A Delsarte–Yudin test of an eigenspace embedding of the Clebsch graph as a ground state of 1/r⁴ on S⁴

N = 16 classical particles lie on the unit sphere in ℝ⁵, and r is the chord between two. The energy E sums 1/r⁴ over all 120 pairs, and E₀ is its minimum. The candidate is the vertices of the Clebsch graph, which is distance-regular with intersection array {5, 4; 1, 2}, projected on the eigenspace −3 of its adjacency matrix and normalized.

Bounds are rounded outwards (lower ones down, upper ones up).

A vertex has 5, 10 others at graph distances 1, 2. The eigenvalue equation for the inner products t_i at distance i reads 5t₁ = −3, 1 + 4t₂ = −3t₁, so they are −3/5, 1/5. Their squares sum to 16/5 over all vertices, which confirms the dimension 16/(16/5) = 5.

With t = x·y = 1 − r²/2, a pair has f(t) = 1/(2 − 2t)². The zonal polynomials of S⁴ are P₁ = t, P₂ = (5t² − 1)/4, P₃ = (7t³ − 3t)/4, P₄ = (21t⁴ − 14t² + 1)/8, … Decimals are calculated from unrounded values, and then rounded.
t | partners n | f | P₂ | P₃ | P₄
−3/5 | 5 | 25/256 | 1/5 | 9/125 | −103/625
1/5 | 10 | 25/64 | −1/5 | −17/125 | 37/625
So E/N = ½ Σ n f = 1125/512. The candidate's structure factors S_k = 1 + Σ n P_k are S₁ = 0, S₂ = 0, S₃ = 0, S₄ = 96/125, so it's a 3-design. Any configuration's S_k are sums of squares, and for h = Σ c_k P_k,
2E/N = 16c₀ − h(1) + Σ n (f − h) + Σ_(k≥1) c_k S_k.
A bound needs h ≤ f and c₁, c₂, … ≥ 0.

Equality needs h to touch f at each of the candidate's values of t, tangentially. That takes degree 3, which the design's strength covers. The divided differences of f at −3/5, −3/5, 1/5, 1/5 are
order 0: 25/256, 25/256, 25/64, 25/64
order 1: 125/1024, 375/1024, 125/128
order 2: 625/2048, 3125/4096
order 3: 9375/16384
Newton's products expand as
t + 3/5 = 3/5 + P₁
(t + 3/5)² = 14/25 + (6/5) P₁ + (4/5) P₂
(t + 3/5)²(t − 1/5) = 16/125 + (96/175) P₁ + (4/5) P₂ + (4/7) P₃
So h = 425/1024 + (2875/3584) P₁ + (2875/4096) P₂ + (9375/28672) P₃. The slack f − h = (625/16384)(t + 3/5)²(t − 1/5)²(19 − 15t)/(1 − t)² is nonnegative on [−1, 1).

Hence E₀/N ≥ (16c₀ − h(1))/2 = (16 × 425/1024 − 575/256)/2. Both slack sums vanish exactly on the candidate, so it is a ground state, and 2.19726 ≤ E₀/N ≤ 2.19727. Newton's products have no negative coefficient on P₁, P₂, …, so the proof works for every f with nonnegative derivatives: the candidate is universally optimal in Cohn and Kumar's sense.

Lower degrees give 1.64 (degree 1, contacts at −0.067) and 1.99 (degree 2, contacts at −1, 0.086).